Ground state of 5 particles with the inverse-cube repulsion 1/r³ on a hemisphere

5 identical classical particles lie on the part z ≥ 0 of the sphere ρ² + z² = 1 (ρ is the distance from the z axis). Each of the 10 pairs adds v = 1/r³, with r the straight-line distance. Enclose the lowest energy E₀ over all configurations.

Bounds, including the cost of any other n, are rounded outwards (lower ones down, upper ones up). Gaps come from the printed bounds.

The tangent in r² at r = 1.58 gives v ≥ 0.63382 − 0.15234r² (rounded outwards). All points lie in a ball of squared radius 1, so Σ_pairs r² ≤ 25, and E₀ ≥ 2.529. A regular 5-gon at ρ = 1 has the distances 1.176, 1.902. Unrounded, they give v = 0.616, 0.145, so E₀ ≤ 3.805.

The best of 600 numerical descents (point group C4v), with its particles grouped by place on the meridian, and with distances and energies from the unrounded positions:
particles | ρ | z | azimuths φ (°) | nearest r | Σv within
1 | 0 | 1 | – | 1.414 | 0
4 | 1 | 0 | 0 90 180 270 | 1.414 | 1.664214
Pairs between rows add 1.414214. The total, verified and rounded up, gives E₀ ≤ 3.078428.

Let K(x, x′) = Σ_m K_m(s, s′) cos m(φ − φ′), s being the place on the meridian. If each K_m is a positive semidefinite form in a few functions of s, then Σ_ij K, with i = j included, is a sum of squares. Subtracting it and sharing the one-body terms among the pairs gives E₀ ≥ 10 min [v − 2K(x, x′) + W(x) + W(x′)] with W = −K(x, x)/4. With functions adapted to the trial configuration above, a semidefinite program picks K at sampled positions, and the minimum is then bounded rigorously on small cells that cover all positions. Its dual, the relaxed optimum, is a pair distribution that no configuration need have. The table gives its (uncertified) particle count and mean z in zones cut midway between the rows above, omitting zones with under 0.01 and merging neighbours whose means nearly coincide. Gaps are relative to 5a|v′(a)| = 5.35, with a = 1.41 the median nearest distance.
functions for m = 0, 1, … | relaxed optimum | lower bound | gap | seconds
2 1 | 5 at ≈0 | 2.529 | 10% | 6.6
3 2 1 | 1 at 1, 4 at ≈0 | 3.078352 | 0.0014% | 5.8

A harmonic costs nothing on a thin ring where its own sum vanishes. On the trial's largest row, the unrounded angles give Σ_ij cos m(φ − φ′) = 0 for m = 1 to 2. Most of the best kernel's gap of 7.6×10⁻⁵ is lost in passing from sampled positions to whole cells.

The number n of particles with z > cos(π/4) ≈ 0.707 is 1 in the trial and 1 in the best kernel's relaxed optimum. Once n is fixed, pairs with two, one or no particles there can have separate minima. For n = 1 a new kernel gives 4 × 0.351827684 + 6 × 0.27850942 ≥ 3.078367. One more kernel is made for n = 0 and one for n = 2 to 5 together (20 s in all), and each n takes the best bound from any kernel, the earlier ones included:
n | E, at least
0 | 3.316309
1 | 3.078367
2 | 3.424102
3 | 3.888137
4 to 5 | 4.393589
Every ground state thus has n = 1, and any other n costs at least 0.23 more. In all, 3.078367 ≤ E₀ ≤ 3.078428, a gap of 0.0011% against the tangent's 10%.